A Delsarte–Yudin test of orthogonal simplices with 3, 4 and 5 vertices as a ground state of 1/r² on S⁸

N = 12 classical particles lie on the unit sphere in ℝ⁹, and r is the chord between two. The energy E sums 1/r² over all 66 pairs, and E₀ is its minimum. The candidate is the vertices of regular simplices of 3, 4 and 5 points, centred at 0 in mutually orthogonal subspaces.

Bounds are rounded outwards (lower ones down, upper ones up). Unlike other decimals, differences from a bound (also as percentages) use its printed value.

The simplices contain 3 pairs with inner product −1/2, 6 pairs with inner product −1/3 and 10 pairs with inner product −1/4, and the other 47 pairs are orthogonal.

With t = x·y = 1 − r²/2, a pair has f(t) = 1/(2 − 2t). The zonal polynomials of S⁸ are P₁ = t, P₂ = (9t² − 1)/8, P₃ = (11t³ − 3t)/8, … Decimals are calculated from unrounded values, and then rounded.
t | partners n (mean) | f | P₂ | P₃
−1/2 | 1/2 | 1/3 | 5/32 | 1/64
−1/3 | 1 | 3/8 | 0 | 2/27
−1/4 | 5/3 | 2/5 | −7/128 | 37/512
0 | 47/6 | 1/2 | −1/8 | 0
So E/N = ½ Σ n f = 41/16. The candidate's structure factors S_k = 1 + Σ n P_k are S₁ = 0, S₂ = 1/128, S₃ = 16621/13824, so it's a 1-design. Any configuration's S_k are sums of squares, and for h = Σ c_k P_k,
2E/N = 12c₀ − h(1) + Σ n (f − h) + Σ_(k≥1) c_k S_k.
A bound needs h ≤ f and c₁, c₂, … ≥ 0.

Interpolating f at its own −1/2, −1/2, −1/3, −1/3, −1/4, −1/4, 0, 0 gives Newton coefficients 1/3, 2/9, 1/6, 1/8, 1/10, 2/25, 2/25, 2/25, and h = 482699/842400 + (21287/31200) P₁ + (72947/105300) P₂ + (5353/9180) P₃ + (3908/9945) P₄ + (33902/166725) P₅ + (1216/16575) P₆ + (128/8075) P₇. It proves E₀/N ≥ 1.8296, and misses the candidate by (c₂S₂ + c₃S₃ + c₄S₄ + c₅S₅ + c₆S₆ + c₇S₇)/2 ≈ 0.733.

In an ideal 2-design, the 11 partners would have Σt = −1, Σt² = 1/3. Radau quadrature puts them at −1 and the root of 15t + 1, with weights 0.29, 10.71. The divided differences of f at −1, −1/15, −1/15 are
order 0: 1/4, 15/32, 15/32
order 1: 15/64, 225/512
order 2: 225/1024
Newton's products expand as
t + 1 = 1 + P₁
(t + 1)(t + 1/15) = 8/45 + (16/15) P₁ + (8/9) P₂
So h = 67/128 + (15/32) P₁ + (25/128) P₂. The slack f − h = (225/1024)(t + 1)(t + 1/15)²/(1 − t) is nonnegative on [−1, 1). Hence E₀/N ≥ (12c₀ − h(1))/2 = (12 × 67/128 − 19/16)/2, and
2.5468 ≤ E₀/N ≤ 2.5625.

These bounds differ by 0.0157, which is 2.4% of the 0.646 saved over random positions. Of the slack, 22.0% comes from t = −1/2, 25.0% from t = −1/3, 23.6% from t = −1/4, 24.5% from t = 0 and 4.9% from S₂. The best of 100 numerical descents has the candidate's energy, to 0.01% of the gap, so its optimality is left open here.

Lower degrees give 2.520 (degree 1, contacts at −0.091).